Young-diagram inequalities for the SU(3) ladder with decorated rungs

For each n ∈ ℤ, the sites aₙ, bₙ and cₙ have three states (colours), P swaps two sites, and

H = Σₙ [2 [P(aₙ, aₙ₊₁) + P(cₙ, cₙ₊₁)] − P(aₙ, bₙ) − P(bₙ, cₙ)].

Bound the ground-state energy per cell, e, in exact rationals.

Bounds and percentage ranges are rounded outwards (lower ends down, upper ends up), but values after ≈ are rounded to the nearest. The gap and percentages come from the printed bounds.

Averaged over n, let x = ⟨P(aₙ, aₙ₊₁) + P(cₙ, cₙ₊₁)⟩/2 and y = ⟨P(aₙ, bₙ) + P(bₙ, cₙ)⟩/2, so that e = 4x − 2y. A block here is two groups of sites, with one coupling inside each and one between them. The sum P(A) of all swaps in a group equals Σ(column − row) over the boxes of its Young diagram, which has at most three rows and is written by row lengths. The swaps across are P(A; B) = P(A ∪ B) − P(A) − P(B), and α⊗β → γ gives the diagrams of A, B and A ∪ B. A block's lowest level, averaged over its images under the lattice's symmetries, is a linear inequality on the means, and a linear program combines these.

Single bonds give x ≥ −1 and y ≤ 1, so e ≥ −4 − 2 = −6. Such blocks of three, four, five or six gain nothing in x and y alone.

All two-group blocks of up to six among seven consecutive sites (ordered a₁, b₁, c₁, a₂, …), with 10 unknowns, stay at −6.

From above, take products of antisymmetrized blocks. A swap is −1 inside one, and between blocks its mean is the chance of equal colours. Periods of 1, 2, 3 and 4 cells were searched.
- Single sites, repeated every two cells: give colour 1 to a₁, b₁, c₁ and colour 2 to a₂, b₂, c₂. Then x = 0 and y = 1, so e ≤ −2.
- Pairs, repeated every three cells: antisymmetrize a₂a₃ in colours {1, 2} and c₂c₃ in colours {1, 2}; give colour 1 to b₂, b₃ and colour 3 to a₁, b₁, c₁. Then x = (4×0 − 2×1)/6 = −1/3 and y = (2×1 + 4×1/2)/6 = 2/3, so e ≤ −8/3 ≈ −2.6667.
- Up to three sites, repeated every three cells: antisymmetrize a₁a₂a₃ in a singlet and c₁c₂c₃ in a singlet; give colour 1 to b₁, b₂, b₃. Then x = (−4×1 + 2×1/3)/6 = −5/9 and y = 1/3, so e ≤ −26/9 ≈ −2.8889.

Numerically, weighted clusters of 9 sites certify e ≥ −5.061 (1 s for the best cluster tried), and a matrix-product state of bond dimension 32 certifies e ≤ −4.088 (2 s). The gap between the rational bounds −6 and −26/9 is 3.11, about 65% of the best upper bound's depth below the infinite-temperature energy of 2/3. By the numerical bounds, the rational lower bound's own error is 30 to 62% of that gap.

The matrix-product state has x = −0.624 and y = 0.795 (uncertified).